Bose–Hubbard model on the honeycomb lattice at fixed chemical potential: moment bootstrap

Each site of the infinite honeycomb lattice holds any number of bosons, n = b†b. A site has 3 neighbours.
H = −Σ_⟨ij⟩ (b_i†b_j + h.c.) + (3/2) Σ n_i(n_i − 1) + ½ Σ n_i.
Bound e, the lowest energy per site over all particle numbers.

Bounds and proved ranges are rounded outwards (lower ends down, upper ends up). Gaps come from the rounded bounds.

For a first lower bound, dropping (b_i − b_j)†(b_i − b_j) ≥ 0 from every bond leaves (3/2)n(n − 1) − (5/2)n on each site. For n = 0, 1, 2, … this convex function starts 0, −5/2, −2, 3/2, so e ≥ −5/2.

Trial states give the upper bounds −1.384 from a mean-field product with ⟨n⟩ = 1.05 and |⟨b⟩| = 0.98; −1.412 from a product of clusters of 4 sites.

The bootstrap works with the moments of a large periodic lattice's ground state, which stays a ground state when averaged over the space group, complex conjugation and the global phase. Let 1 be a neighbour of site 0, and average over the choices. Then
e = ½⟨n⟩ + (3/2)⟨b†²b²⟩ − 3⟨b₀†b₁⟩.
Minimizing this under constraints that the ground state obeys gives a lower bound. For any operators O, the matrix ⟨O†O′⟩ is positive (positivity), and ⟨[H, O]⟩ = 0 (stationarity). As no O can lower the energy, the matrix G(O, O′) = ½⟨O†[H, O′] + O′†[H, O]⟩ is positive too (stability). For example,
G(b, b) = −½⟨n⟩ − 3⟨b†²b²⟩ + 3⟨b₀†b₁⟩
G(b†, b†) = 1/2 + (13/2)⟨n⟩ + 3⟨b†²b²⟩ − 3⟨b₀†b₁⟩
G(n, n) = 3⟨b₀†b₁⟩
G(b², b²) = −4⟨b†²b²⟩ − 6⟨b†³b³⟩ + 6⟨b₀†²b₀b₁⟩
G(b†b², b†b²) = −(7/2)⟨b†²b²⟩ − (19/2)⟨b†³b³⟩ − 3⟨b†⁴b⁴⟩ + 6⟨b₀†²b₀b₁⟩ + 3⟨b₀†³b₀²b₁⟩
G(b†², b†²) = 8 + 52⟨n⟩ + 40⟨b†²b²⟩ + 6⟨b†³b³⟩ − 12⟨b₀†b₁⟩ − 6⟨b₀†²b₀b₁⟩
G(b, b†b²) = −(7/2)⟨b†²b²⟩ − 3⟨b†³b³⟩ + 3⟨b₀†²b₀b₁⟩

The first rung is positivity for the operators 1, b₀², b₀³, and b, b† and n on site 0 and its 3 neighbours. Later rungs add stationarity and stability, which grow with the moments in use, and these groups of operators with their adjoints (not counting any that the first rung has):
hops (24 operators): b_i†b_j, n_j on bonds with an end within one step
far (30 operators): b within three steps
two-step (18 operators): b_i†b_k for two-step paths that contain site 0
cubics (104 operators): b_i, n_i b_i, n_i b_j, b_i†b_j² on the hops' bonds
pairs (37 operators): b_i², b_i b_j there
quartics (55 operators): b_i†²b_i², b_i†²b_i b_j, n_i n_j there
integers: ⟨O†(n₀ − m)(n₀ − m − 1)O′⟩ is positive, for m = 0…3 and O of degree 2 or less
Each dual certificate is checked in interval arithmetic. Its residual is controlled by a priori bounds ⟨b†ᵏbᵏ⟩ ≤ 1.9, 1.9, 2.6, 4.1, … for k = 1, 2, …, which follow from G(bᵏ, bᵏ) ≥ 0.

Each row keeps the earlier constraints. Where there was a choice, the first column shows the gap that each candidate would leave, and the best was taken. Gaps to −1.412 are relative to the size of the best trial state's hopping energy, which is 2.94.
gap if added | added | moments | largest matrix | e ≥ | gap | seconds (other candidates excluded)
– | first rung | 7 | 5 | −2.667 | 43% | 0.03
– | stationarity and stability | 11 | 5 | −2.667 | 43% | 0.03
hops 7.6%, far 43%, two-step 23%, cubics 10%, pairs 43%, quartics 36%, integers 37% | hops | 111 | 29 | −1.635 | 7.6% | 0.1
far 7.6%, two-step 6.5%, cubics 4.6%, pairs 6.2%, quartics 4.2%, integers 7.6% | quartics | 316 | 84 | −1.535 | 4.2% | 0.7
far 4.2%, two-step 3.6%, cubics 3.4%, pairs 4.2%, integers 3.9% | cubics | 1182 | 84 | −1.512 | 3.4% | 6
far 3.3%, two-step 3.2%, pairs 3.4%, integers 3.4% | two-step | 1360 | 102 | −1.507 | 3.2% | 6
far 3.0%, pairs 3.2%, integers 3.2% | far | 1470 | 102 | −1.501 | 3.0% | 8
pairs 3.0%, integers 3.0% | integers | 1560 | 102 | −1.501 | 3.0% | 9
– | pairs | 1641 | 102 | −1.500 | 3.0% | 12
The last rung has 117 stationarity equations. Its gap is 5.6% without stability, 4.6%* without quartics, 3.6% without hops, 3.5% without cubics, 3.2% without two-step, 3.2% without far and still 3.0% without any one of stationarity, integers or pairs. An asterisk means that the solver stalled short of the optimum, and the entry is the best that was certified with those constraints or some of them.

Some optimal moments of the first and last rungs follow. They are uncertified, and quantities at an optimum use their unrounded values. Extremizing a moment on the last rung, with the energy held below the best trial state's, proves a range for it. A dash marks a first-rung moment that isn't in e, or a range that wasn't calculated.
moment | first rung | last rung | proved range
⟨n⟩ | 1.33 | 1.08 | 0.98 to 1.15
⟨b†²b²⟩ | 0.44 | 0.65 | 0.50 to 0.75
⟨b₀†b₁⟩ | 1.33 | 1.01 | 0.88 to 1.06
⟨n₀n₁⟩ | – | 1.070 | –
⟨b†³b³⟩ | – | 0.207 | –
At the last optimum, G(b, b†b²)² ≤ G(b, b) G(b†b², b†b²) reads 0.520² ≤ 0.524 × 1.40. The bounds leave open whether the density is exactly 1. Maximizing e under the same constraints, with no trial state, gives e ≤ −0.188. In all, −1.500 ≤ e ≤ −1.412. Fitted to the last rung's moments, the operator A ≈ b₀ + 0.45n₀b₀ − 0.43 Σ_j b_j + 0.021n₀ Σ_j b_j − 0.058 Σ_j n_j b_j has ⟨A†A⟩ = 0.0013 before rounding, against 1.1 for its first term alone, so its square is a nearly tight constraint.

With stationarity, stability, hops, quartics and cubics added, at other chemical potentials:
coefficient of Σ n | e ≥ | trial state's e | ⟨n⟩
2 | −0.297 | −0.246 | 0.36 to 0.60
5/4 | −0.798 | −0.720 | 0.66 to 0.90
−1/4 | −2.43 | −2.31 | 1.21 to 1.44
−1 | −3.55 | −3.41 | 1.48 to 1.70